29 particles with the screened vortex repulsion K₀(2r) in a periodic 2D cell

29 identical classical particles lie in a periodic cell of area 29, which is a 60° rhombus. They and their images interact by v(r) = K₀(2r). Enclose e₀, the least value of the energy per particle e.

Bounds, including those on the frustration, are rounded outwards (lower ones down, upper ones up). Gaps come from the printed bounds.

The edges are 5.787, 5.787, and the wave exp(2πik·x) with indices (n₁ n₂) has k² = q/25.115, where q = n₁² + n₂² − n₁n₂. Take Ewald's split v = s + w with s = ∫ exp(−τr²) exp(−1/τ) dτ/(2τ) over τ > π, and let a hat denote the Fourier transform. Then e = b + ½ Σ s(r) + ½ Σ m ŵ(k). The first sum is over a particle's partners and images, averaged over particles, and the second over k ≠ 0, with m = |Σ exp(2πik·x)|²/841. The constant is b = [ŵ(0) − w(0)]/2 = 0.355735. Both sums are nonnegative, so e₀ ≥ 0.3557.

A Bravais lattice fits if its reciprocal basis has integer indices with determinant ±29. The best found are:
basis | q | first three r (partners) | ½ Σ s | ½ Σ m ŵ | e, at most
(1 5) (6 1) | 21, 31 | 0.914 (2), 1.111 (2), 1.308 (2) | 0.01016 | 0.01104 | 0.37694
(3 −2) (4 7) | 19, 37 | 0.87 (2), 1.214 (2), 1.246 (2) | 0.0126 | 0.0138 | 0.3822
(1 4) (8 3) | 13, 49 | 0.719 (2), 1.397 (2), 1.439 (2) | 0.0331 | 0.0370 | 0.4259
(1 3) (10 1) | 7, 91 | 0.528 (2), 1.056 (2), 1.584 (2) | 0.113 | 0.130 | 0.599
The best of 304 numerical descents is lower by 0.00539. A particle's nearest partners average 0.21 at 0.93, 0.41 at 0.97, 0.41 at 1.01–1.02, 2.07 at 1.03–1.07, 0.41 at 1.09 and 1.45 at 1.10–1.13, and its verified energy gives e₀ ≤ 0.37155.

Following Delsarte and Yudin, move a function g(x) = Σ g_k cos(2πk·x)/29 from the first sum to the second. Both stay nonnegative if g lies below s summed over images and g_k ≥ −ŵ(k), and the bound rises by [g₀ − g(0)]/2. Linear programs find g, and Taylor bounds on boxes prove the inequality. Gaps are relative to the 0.0158 between b and the upper bound. Unused waves have g_k = 0, so their ½ Σ m ŵ is dropped, which is listed for the best trial on the same scale. The relaxed (dual) optimum can give an unused wave an impossible m ≤ −0.002, and the first with k² < 5.5 is named.
q up to | waves | lower bound | gap | dropped | violated | seconds
7 | 30 | 0.3572 | 91% | 51% | m(3 3) = −0.41 | 0.1
16 | 60 | 0.36167 | 63% | 50% | m(5 3) = −0.20 | 0.2
28 | 108 | 0.36487 | 42% | 3.5% | m(7 4) = −0.012 | 0.2
52 | 198 | 0.36995 | 10% | under 0.1% | m(8 7) = −0.15 | 0.1
84 | 312 | 0.37010 | 9.2% | under 0.1% | m(11 6) = −0.054 | 0.2
124 | 450 | 0.37010 | 9.2% | under 0.1% | m(13 7) = −0.022 | 0.3
So 0.37010 ≤ e₀ ≤ 0.37155.

Some waves of the best certificate, with m averaged over those related by symmetry (uncertified; 0 means zero within the solvers' tolerance):
indices | number | q | k | ŵ | ŵ + g_k | m, relaxed | m, trial
(1 1) | 6 | 1 | 0.200 | 0.724 | 0.735 | 0 | 4×10⁻⁶
(2 1) | 6 | 3 | 0.346 | 0.360 | 0.364 | 0 | 4×10⁻⁵
(2 2) | 6 | 4 | 0.399 | 0.269 | 0.271 | 0 | 1×10⁻⁵
(3 2) | 12 | 7 | 0.528 | 0.127 | 0.123 | 0 | 0.00030
(3 3) | 6 | 9 | 0.599 | 0.0817 | 0.0746 | 0 | 3×10⁻⁵
(4 2) | 6 | 12 | 0.691 | 0.0446 | 0.0366 | 0 | 9×10⁻⁵
(4 3) | 12 | 13 | 0.719 | 0.0368 | 0.0284 | 0 | 0.00048
(4 4) | 6 | 16 | 0.798 | 0.0212 | 0.0126 | 0 | 6×10⁻⁵
(5 3) | 12 | 19 | 0.870 | 0.0125 | 0.00589 | 0 | 0.0011
(5 4) | 12 | 21 | 0.914 | 0.00893 | 0.00253 | 0 | 0.0066
(5 5) | 6 | 25 | 0.998 | 0.00463 | 0.00013 | 0 | 0.033
(6 3) | 6 | 27 | 1.037 | 0.00336 | 0 | 0.011 | 0.024
(6 4) | 12 | 28 | 1.056 | 0.00287 | 0 | 0.31 | 0.36
(6 5) | 12 | 31 | 1.111 | 0.00179 | 0 | 0.18 | 0.026
(6 6) | 6 | 36 | 1.197 | 0.000835 | 0.00041 | 0 | 0.012
(7 4) | 12 | 37 | 1.214 | 0.000718 | 0 | 0.0013 | 0.029
(7 5) | 12 | 39 | 1.246 | 0.000532 | 0.00032 | 0 | 0.027
(7 6) | 12 | 43 | 1.308 | 0.000294 | 0.00086 | 0 | 0.015
Over all waves, and from unrounded values, the trial's ½ Σ (ŵ + g_k) m is 52% of the gap, with 15% from (3 2), and its pairs' s − g is the rest.

The infinite triangular crystal has e = 0.36994. This cell provably frustrates it, by between 0.00016 and 0.0017 per particle.